Casimir bounds for Mn₄Cr₄ as a pair of butterflies linked at the bodies

Sites 1, 2, 5, 6 are Mn²⁺ (s = 5/2); sites 3, 4, 7, 8 are Cr³⁺ (s = 3/2). H = Σ J Sᵢ·Sⱼ over 12 bonds (model values, cm⁻¹):
J = 8 on 1–3, 1–4, 2–3, 2–4, 5–7, 5–8, 6–7, 6–8
J = 2 on 1–2, 1–5, 2–6, 5–6
Bound E₀, the lowest of its 331,776 energies, by splitting H into solvable pieces.

Bounds are rounded outwards (lower ones down, upper ones up). Gaps, the slack and its shares come from the printed numbers.

If H is a sum of pieces, E₀ is at least the sum of their lowest eigenvalues. S(A) sums the spins on the sites A, so S(A)² = Σ s(s+1) + 2Σ Sᵢ·Sⱼ. Two such spins of sizes a and b, coupled to c (written a ⊗ b → c), have S(A)·S(B) = [c(c+1) − a(a+1) − b(b+1)]/2. Images are under the 16 symmetries generated by (7 8), (3 4), (1 2)(5 6) and (1 5)(2 6)(3 7)(4 8).

Minimizing each bond, E₀ ≥ −4×2×(5/2)×(5/2 + 1) − 8×8×(3/2)×(5/2 + 1) = −406. That would need S₁·S(2,3,4,5) = −2×8.75 − 2×5.25 = −28, below its minimum −22.5.

A star is a site with some of its neighbours. A linear program shares the couplings among stars:
  S₁·S(2,3,4,5) ≥ −(5/2)×(8 + 1) = −22.5; likewise S₂·S(1,3,4,6), S₅·S(1,6,7,8) and S₆·S(2,5,7,8)
  7 S₃·S(1,2) ≥ −7×(3/2)×(5 + 1) = −63; likewise S₄·S(1,2), S₇·S(5,6) and S₈·S(5,6)
Pairs in several pieces get their full J: 2×1 = 2 on 1–2, 1–5; 7 + 1 = 8 on 1–3 (and pairs equivalent by symmetry). So E₀ ≥ −4×22.5 − 4×63 = −342. No weights do better: ⟨Sᵢ·Sⱼ⟩ = −6.25 on 1–2, 5–6; −4.5 on 1–3, 1–4, 2–3, 2–4, 5–7, 5–8, 6–7, 6–8; −7.25 on 1–5, 2–6 obeys all such inequalities at this energy. But it makes S(1,2,3)² = 21.25 + 2×(−6.25 − 2×4.5) = −9.25, below its minimum 0.75.

Adding triangles:
  S₁·S(3,4,5) ≥ −(5/2)×(11/2 + 1) = −16.25; likewise S₂·S(3,4,6), S₅·S(1,7,8) and S₆·S(2,7,8)
  0.5 S(1,2,3)² ≥ 0.5×(1/2)×(3/2) = 0.375; likewise S(1,2,4)², S(5,6,7)² and S(5,6,8)²
  6 S₃·S(1,2) ≥ −6×(3/2)×(5 + 1) = −54; likewise S₄·S(1,2), S₇·S(5,6) and S₈·S(5,6)
Pairs in several pieces get their full J: 2×1 = 2 on 1–2, 1–5; 6 + 2×1 = 8 on 1–3 (and pairs equivalent by symmetry). Subtract the squares' s(s+1) terms, 4×8.75 + 2×3.75 = 42.5. So E₀ ≥ −4×16.25 + 4×0.375 − 4×54 − 42.5 = −322. Bicliques such as S(1,2)·S(3,4) gain nothing.

S(A)², S(B)² and S(A)·S(B) commute, so mixed pieces are solvable too, bonded or not:
  S₁·S(3,4,5) ≥ −(5/2)×(11/2 + 1) = −16.25; likewise S₂·S(3,4,6), S₅·S(1,7,8) and S₆·S(2,7,8)
  7 S₃·S(1,2) + 0.5 S(1,2)² is least at 3/2 ⊗ 5 → 7/2: 7×(−9) + 0.5×30 = −48 [4 images]
Pairs in several pieces get their full J: 2×1 = 2 on 1–2, 1–5; 7 + 1 = 8 on 1–3 (and pairs equivalent by symmetry). Subtract the squares' s(s+1) terms, 4×8.75 = 35. So E₀ ≥ −4×16.25 − 4×48 − 35 = −292.

Any state's mean energy bounds E₀ from above. A collinear state with 3, 4, 5, 6 down frustrates 1–2, 5–6 and gives −8×30 − 2×12.5 + 2×12.5 = −240. In a coupled state Sᵢ acts as gᵢS(A) (projection theorem), with g = 1 at first. Joining A to B adds the energy K times the product S(A)·S(B), where K = Σ J gᵢgⱼ over the bonds between them:
  Align S(1,2) to 5: g = 1/2, inner bonds 2×6.25 = 12.5.
  Align S(3,4) to 3: g = 1/2.
  Align S(5,6) to 5: g = 1/2, inner bonds 2×6.25 = 12.5.
  Align S(7,8) to 3: g = 1/2.
  S(5,6) with S(7,8), 5 ⊗ 3 → 2: product (6 − 30 − 12)/2 = −18, K = 4×8×(1/2)×(1/2) = 8, energy −144; g scales by (30 − 18)/6 = 2 and −1.
  S(1,2) with S(3,4), 5 ⊗ 3 → 2: product (6 − 30 − 12)/2 = −18, K = 4×8×(1/2)×(1/2) = 8, energy −144; g scales by (30 − 18)/6 = 2 and −1.
  S(1,2,3,4) with S(5,6,7,8), 2 ⊗ 2 → 0: product (0 − 6 − 6)/2 = −6, K = 2×2 = 4, energy −24.
So E₀ ≤ 2×12.5 − 2×144 − 24 = −287, with S = 0.

method | certified E₀ | relative gap to −288.11
12 bonds | ≥ −406.00 | 41%
+ 48 stars | ≥ −342.00 | 19%
+ 4 triangles | ≥ −322.00 | 12%
+ 3 bicliques | ≥ −322.00 | 12%
8 pieces as above | ≥ −292.00 | 1.4%
SDP, ⟨O†O⟩ ≥ 0 for O linear in the spins (7 moments, <0.1 s) | ≥ −366.61 | 27%
SDP, O quadratic (67 moments, <0.1 s) | ≥ −288.31 | 0.069%
collinear | ≤ −240.00 | 17%
coupled | ≤ −287.00 | 0.39%
matrix-product state (26 multiplets kept, S = 0, 0.4 s) | ≤ −288.11 | 0

Uncertified ⟨Sᵢ·Sⱼ⟩, averaged over images, in the matrix-product state (coupled state in brackets): 6.17 (6.25) on 1–2, −4.48 (−4.50) on 1–3, −6.51 (−6.00) on 1–5. The last split's slack, −288.11 + 292 = 3.89, divides among its pieces by how far their means in that state (from unrounded correlations) exceed their minima:
piece | mean | minimum | share with images
S₁·S(3,4,5) | −15.47 | −16.25 | 80%
7 S₃·S(1,2) + 0.5 S(1,2)² | −47.808 | −48 | 20%